Freezing one spin at a time: a lower bound for a 12-site piece of the triangular lattice in the Hubbard model

The sites, with one orbital each, lie on a triangular grid:

   1   2       3
 4   5   6   7
       8   9  10  11
                12

The 19 nearest-neighbour bonds are 1–2, 4–5–6–7, 8–9–10–11–12, 1–4, 1–5, 2–5, 2–6, 3–7, 5–8, 6–8, 6–9, 7–9, 7–10 and 10–12. The Hamiltonian is H = −t Σ hᵢⱼ + U Σ nᵢ↑nᵢ↓, where hᵢⱼ = Σσ (c†ᵢσ cⱼσ + h.c.) hops along a bond. Here t = −1 and U = 6, so energies are in units of |t|.

We bound E₀, the lowest energy of this finite lattice model with 14 electrons, from below using only 12×12 matrices.

Bounds are rounded outwards (lower ones down, upper ones up), unless marked “about”. Gaps and percentages come from the printed numbers.

The one-electron levels are −2.1670, −1.9583, −1.5122, −1.2915, −1, −0.8540, −0.1548, 0.2227, 0.7812, 1.6367, 2.6031 and 3.6942, so 14 free electrons close a shell below a gap of 0.3775. Minimizing the one-body part and the interaction separately gives about −5.88. From above, the best determinant found, which breaks spin symmetry with |n↑ − n↓| up to 0.94, gives 3.307 and a Lanczos vector of spin 0 over 627,264 determinants gives E₀ ≤ 1.319, a correlation energy of 1.988.

Every multiplet has a state with seven electrons of each spin. Write H = H↑ + H↓, where H↑ has the up spins' one-body terms and half of the interaction. The down electrons don't move in H↑ (a Falicov–Kimball model), so its minimum is found by freezing them on seven sites, raising those by 3, and filling the lowest seven levels. H↓ has the same minimum. There are 792 patterns, in 582 symmetry classes, and all were bounded in interval arithmetic in 0.02 s. These are the lowest eight and the highest two. A bond is cut if just one of its ends holds a frozen electron.

frozen on | equivalent patterns | bonds cut | moving electrons there | energy ≥
{2, 4, 5, 7, 8, 10, 11} | 2 | 13 | 2.53 | 0.1074
{2, 4, 6, 7, 8, 10, 11} | 2 | 13 | 2.55 | 0.1358
{1, 2, 4, 7, 8, 10, 11} | 2 | 13 | 2.58 | 0.1880
{2, 4, 5, 6, 7, 8, 11} | 2 | 10 | 2.54 | 0.1905
{2, 4, 5, 7, 8, 9, 11} | 2 | 13 | 2.54 | 0.1975
{1, 2, 4, 6, 7, 8, 11} | 2 | 12 | 2.56 | 0.2142
{2, 4, 5, 6, 7, 8, 10} | 1 | 10 | 2.52 | 0.2245
{2, 4, 7, 8, 9, 10, 11} | 2 | 12 | 2.58 | 0.2283
{1, 2, 3, 5, 10, 11, 12} | 1 | 8 | 2.82 | 1.4062
{6, 7, 8, 9, 10, 11, 12} | 1 | 4 | 2.54 | 1.4074

With {2, 4, 5, 7, 8, 10, 11} frozen, the filled levels are −1.419, −0.703, −0.527, −0.420, 0.042, 1.348 and 1.787, and the next is 3.077. Before rounding, the filled levels add up to the table's first energy, so E₀ ≥ 2×0.1074 = 0.2148. That closes 85% of the distance from −5.88 to the upper bound and leaves 56% of the correlation energy.

Nothing yet makes the frozen and the moving electrons share one density, as the two spins do at Sᶻ = 0 in any multiplet. Adding Σ wᵢ(nᵢ↑ − nᵢ↓) to H↑ and subtracting it from H↓ leaves H unchanged, and keeps the halves mirror images. A moving electron now pays wᵢ and a frozen one −wᵢ. The table gives mean densities per spin and site for the pattern above, each rounded on its own, and tuned values of w, with w₁ = 0.

equivalent sites | frozen | moving | trial state | w
1 | 0 | 0.89 | 0.57 | 0
2 | 1 | 0.23 | 0.56 | 0.05
3 | 0 | 0.95 | 0.52 | 0.07
4 | 1 | 0.22 | 0.55 | −0.04
5 | 1 | 0.58 | 0.65 | −0.06
6 | 0 | 0.85 | 0.61 | −0.03
7 | 1 | 0.31 | 0.58 | −0.04
8 | 1 | 0.24 | 0.57 | −0.01
9 | 0 | 0.87 | 0.60 | 0.01
10 | 1 | 0.54 | 0.63 | −0.05
11, 12 | 1/2 | 0.65 | 0.58 | 0.05

lowest patterns now | bonds cut | filled levels' sum ≥ | Σw over the pattern | energy ≥
{1, 2, 4, 6, 7, 8, 11} | 12 | 0.2214 | −0.02 | 0.2414
{2, 4, 6, 7, 8, 10, 11} | 13 | 0.1721 | −0.07 | 0.2421
{2, 3, 4, 6, 9, 11, 12} | 13 | 0.4034 | 0.16 | 0.2434
{2, 3, 4, 6, 9, 10, 11} | 13 | 0.3039 | 0.06 | 0.2439
{2, 4, 5, 7, 8, 10, 11} | 13 | 0.1468 | −0.1 | 0.2468
{1, 3, 5, 6, 9, 10, 11} | 14 | 0.2371 | −0.01 | 0.2471

So E₀ ≥ 2×0.2414 = 0.4828, and the gap shrinks by 24%, to 42% of the correlation energy. For other U and electron numbers N the same steps give:

U | N | a lowest pattern at w = 0 | bonds cut | E₀ ≥ | with tuned w | E₀ ≤ (determinant)
−4 | 14 | {1, 3, 5, 6, 9, 10, 11} | 14 | −38.581 | −38.042 | −35.871
0.5 | 14 | {2, 3, 4, 6, 7, 8, 10} | 12 | −16.030 | −15.877 | −15.798
2 | 14 | {2, 4, 6, 7, 8, 10, 11} | 13 | −10.956 | −10.698 | −9.699
4 | 14 | {2, 4, 5, 7, 8, 10, 11} | 13 | −5.059 | −4.803 | −2.610
8 | 14 | {2, 4, 5, 7, 8, 10, 11} | 13 | 5.120 | 5.389 | 8.527
16 | 14 | {2, 4, 5, 6, 7, 8, 10} | 10 | 22.866 | 23.225 | 26.626
6 | 8 | {3, 4, 11, 12} | 5 | −12.429 | −11.247 | −9.007
6 | 10 | {3, 4, 8, 11, 12} | 8 | −12.135 | −10.608 | −7.635
6 | 12 | {2, 3, 4, 7, 8, 11} | 13 | −8.165 | −7.284 | −4.534
6 | 16 | {1, 5, 6, 7, 8, 10, 11, 12} | 10 | 10.072 | 10.634 | 13.338
6 | 18 | {1, 2, 5, 6, 7, 9, 10, 11, 12} | 6 | 21.350 | 22.544 | 24.590
6 | 20 | {1, 2, 4, 5, 6, 7, 8, 9, 10, 11} | 3 | 35.727 | 36.619 | 37.614